Kerr modes with pair creation on an infinite decorated chain of three sites per cell

The a are boson annihilation operators, with no limit on the numbers n = a†a. H is the sum of h over all shifts of the site numbers by multiples of 3. Enclose the ground-state energy per cell, e₀, for
  (a) h = −8a₁†a₁ − 8a₂†a₂ − 4a₃†a₃ + 3a₁†²a₁² + a₂†²a₂² + 3a₃†²a₃² − (8a₂ + 8a₃ + 3a₁a₂ + 3a₁a₃ + a₂a₅ + 2a₂a₆ + 2a₃a₅ + h.c.)
  (b) h = −4a₁†a₁ − 4a₂†a₂ + a₁†²a₁² + a₂†²a₂² + 2a₃†²a₃² − (3a₁ + 3a₂ + 4a₃ + 6a₁a₂ + 3a₁a₃ + 3a₂a₅ + 6a₂a₆ + 4a₃a₅ + h.c.)
  (c) h = −4a₁†a₁ + 2a₂†a₂ + 6a₃†a₃ + 2a₁†²a₁² + 3a₂†²a₂² + a₃†²a₃² − (12a₁ + 3a₂ + 12a₃ + 3a₁a₂ + 4a₁a₃ + 3a₂a₅ + 4a₂a₆ + a₃a₅ + h.c.)
  (d) h = −8a₁†a₁ − 2a₂†a₂ + a₁†²a₁² + a₂†²a₂² + a₃†²a₃² − (4a₁a₂ + 4a₁a₃ + 2a₂a₅ + 2a₂a₆ + 2a₃a₅ + h.c.)

Bounds are rounded outwards (lower ones down, upper ones up). Percentages come from the rounded numbers as printed.

(a) With |A|² = A†A, put each term that changes the n's into a square:
  (3/2)|2a₁ − a₂†|² = 3/2 + 6a₁†a₁ + (3/2)a₂†a₂ − (3a₁a₂ + h.c.)
  3|a₁ − a₃†|² = 3 + 3a₁†a₁ + 3a₃†a₃ − (3a₁a₃ + h.c.)
  |a₂ − a₅†|² = 1 + a₂†a₂ + a₅†a₅ − (a₂a₅ + h.c.)
  (1/3)|2a₂ − 3a₆†|² = 3 + (4/3)a₂†a₂ + 3a₆†a₆ − (2a₂a₆ + h.c.)
  |2a₃ − a₅†|² = 1 + 4a₃†a₃ + a₅†a₅ − (2a₃a₅ + h.c.)
  (8/3)|−3 + a₂|² = 24 + (8/3)a₂†a₂ − (8a₂ + h.c.)
  4|−2 + a₃|² = 16 + 4a₃†a₃ − (8a₃ + h.c.)
Since a†²a² = n(n − 1), what is left, up to shifts, is −99/2 and a function of each whole number n:
  3n₁(n₁ − 1) − 17n₁ ≥ −33, at n₁ = 3
  n₂(n₂ − 1) − (33/2)n₂ ≥ −153/2, at n₂ = 9
  3n₃(n₃ − 1) − 18n₃ ≥ −36, at n₃ = 3
The squares are nonnegative, so adding all this gives e₀ ≥ −195.

For an upper bound, take coherent states with α = (1.6, 3, 1.8) in every cell, which replace each a and a† by its α. Then ⟨h⟩ = −8·2.56 − 8·9 − 4·3.24 + 3·6.5536 + 81 + 3·10.4976 − 16·3 − 16·1.8 − 6·4.8 − 6·2.88 − 2·9 − 4·5.4 − 4·5.4 = −157.3664.

Hence −195 ≤ e₀ ≤ −157.3664, a gap of 24% of the trial energy's depth below the vacuum (at 0).

(b) Take
  (1/2)|4a₁ − 3a₂†|² = 9/2 + 8a₁†a₁ + (9/2)a₂†a₂ − (6a₁a₂ + h.c.)
  3|a₁ − a₃†|² = 3 + 3a₁†a₁ + 3a₃†a₃ − (3a₁a₃ + h.c.)
  3|a₂ − a₅†|² = 3 + 3a₂†a₂ + 3a₅†a₅ − (3a₂a₅ + h.c.)
  |2a₂ − 3a₆†|² = 9 + 4a₂†a₂ + 9a₆†a₆ − (6a₂a₆ + h.c.)
  (2/3)|3a₃ − 2a₅†|² = 8/3 + 6a₃†a₃ + (8/3)a₅†a₅ − (4a₃a₅ + h.c.)
  |−3 + a₁|² = 9 + a₁†a₁ − (3a₁ + h.c.)
  |−3 + a₂|² = 9 + a₂†a₂ − (3a₂ + h.c.)
  2|−2 + a₃|² = 8 + 2a₃†a₃ − (4a₃ + h.c.)
What is left, up to shifts, is −289/6 and
  n₁(n₁ − 1) − 16n₁ ≥ −72, at n₁ = 8
  n₂(n₂ − 1) − (133/6)n₂ ≥ −134, at n₂ = 12
  2n₃(n₃ − 1) − 20n₃ ≥ −60, at n₃ = 5
So e₀ ≥ −1885/6 ≥ −314.1667.

For an upper bound, take coherent states with α = (2.8, 3.4, 2.2) in every cell. Then ⟨h⟩ = −4·7.84 − 4·11.56 + 61.4656 + 133.6336 + 2·23.4256 − 6·2.8 − 6·3.4 − 8·2.2 − 12·9.52 − 6·6.16 − 6·11.56 − 12·7.48 − 8·7.48 = −260.6096.

Hence −314.1667 ≤ e₀ ≤ −260.6096, a gap of 21% of the trial energy's depth below the vacuum (at 0).

(c) Take
  3|a₁ − a₂†|² = 3 + 3a₁†a₁ + 3a₂†a₂ − (3a₁a₂ + h.c.)
  4|a₁ − a₃†|² = 4 + 4a₁†a₁ + 4a₃†a₃ − (4a₁a₃ + h.c.)
  3|a₂ − a₅†|² = 3 + 3a₂†a₂ + 3a₅†a₅ − (3a₂a₅ + h.c.)
  (1/3)|4a₂ − 3a₆†|² = 3 + (16/3)a₂†a₂ + 3a₆†a₆ − (4a₂a₆ + h.c.)
  |a₃ − a₅†|² = 1 + a₃†a₃ + a₅†a₅ − (a₃a₅ + h.c.)
  6|−2 + a₁|² = 24 + 6a₁†a₁ − (12a₁ + h.c.)
  (3/2)|−2 + a₂|² = 6 + (3/2)a₂†a₂ − (3a₂ + h.c.)
  6|−2 + a₃|² = 24 + 6a₃†a₃ − (12a₃ + h.c.)
What is left, up to shifts, is −68 and
  2n₁(n₁ − 1) − 17n₁ ≥ −45, at n₁ = 5
  3n₂(n₂ − 1) − (89/6)n₂ ≥ −53/2, at n₂ = 3
  n₃(n₃ − 1) − 8n₃ ≥ −20, at n₃ = 4
So e₀ ≥ −319/2 = −159.5.

For an upper bound, take coherent states with α = (2, 1.5, 2) in every cell. Then ⟨h⟩ = −4·4 + 2·2.25 + 6·4 + 2·16 + 3·5.0625 + 16 − 24·2 − 6·1.5 − 24·2 − 6·3 − 8·4 − 6·2.25 − 8·3 − 2·3 = −122.8125.

Hence −159.5 ≤ e₀ ≤ −122.8125, a gap of 30% of the trial energy's depth below the vacuum (at 0).

(d) Take
  4|a₁ − a₂†|² = 4 + 4a₁†a₁ + 4a₂†a₂ − (4a₁a₂ + h.c.)
  4|a₁ − a₃†|² = 4 + 4a₁†a₁ + 4a₃†a₃ − (4a₁a₃ + h.c.)
  2|a₂ − a₅†|² = 2 + 2a₂†a₂ + 2a₅†a₅ − (2a₂a₅ + h.c.)
  2|a₂ − a₆†|² = 2 + 2a₂†a₂ + 2a₆†a₆ − (2a₂a₆ + h.c.)
  (1/6)|4a₃ − 3a₅†|² = 3/2 + (8/3)a₃†a₃ + (3/2)a₅†a₅ − (2a₃a₅ + h.c.)
What is left, up to shifts, is −27/2 and
  n₁(n₁ − 1) − 16n₁ ≥ −72, at n₁ = 8
  n₂(n₂ − 1) − (27/2)n₂ ≥ −105/2, at n₂ = 7
  n₃(n₃ − 1) − (26/3)n₃ ≥ −70/3, at n₃ = 5
So e₀ ≥ −484/3 ≥ −161.3334.

For an upper bound, take coherent states with α = (2.8, 2.6, 2.2) in every cell. Then ⟨h⟩ = −8·7.84 − 2·6.76 + 61.4656 + 45.6976 + 23.4256 − 8·7.28 − 8·6.16 − 4·6.76 − 4·5.72 − 4·5.72 = −125.9712.

Hence −161.3334 ≤ e₀ ≤ −125.9712, a gap of 28% of the trial energy's depth below the vacuum (at 0).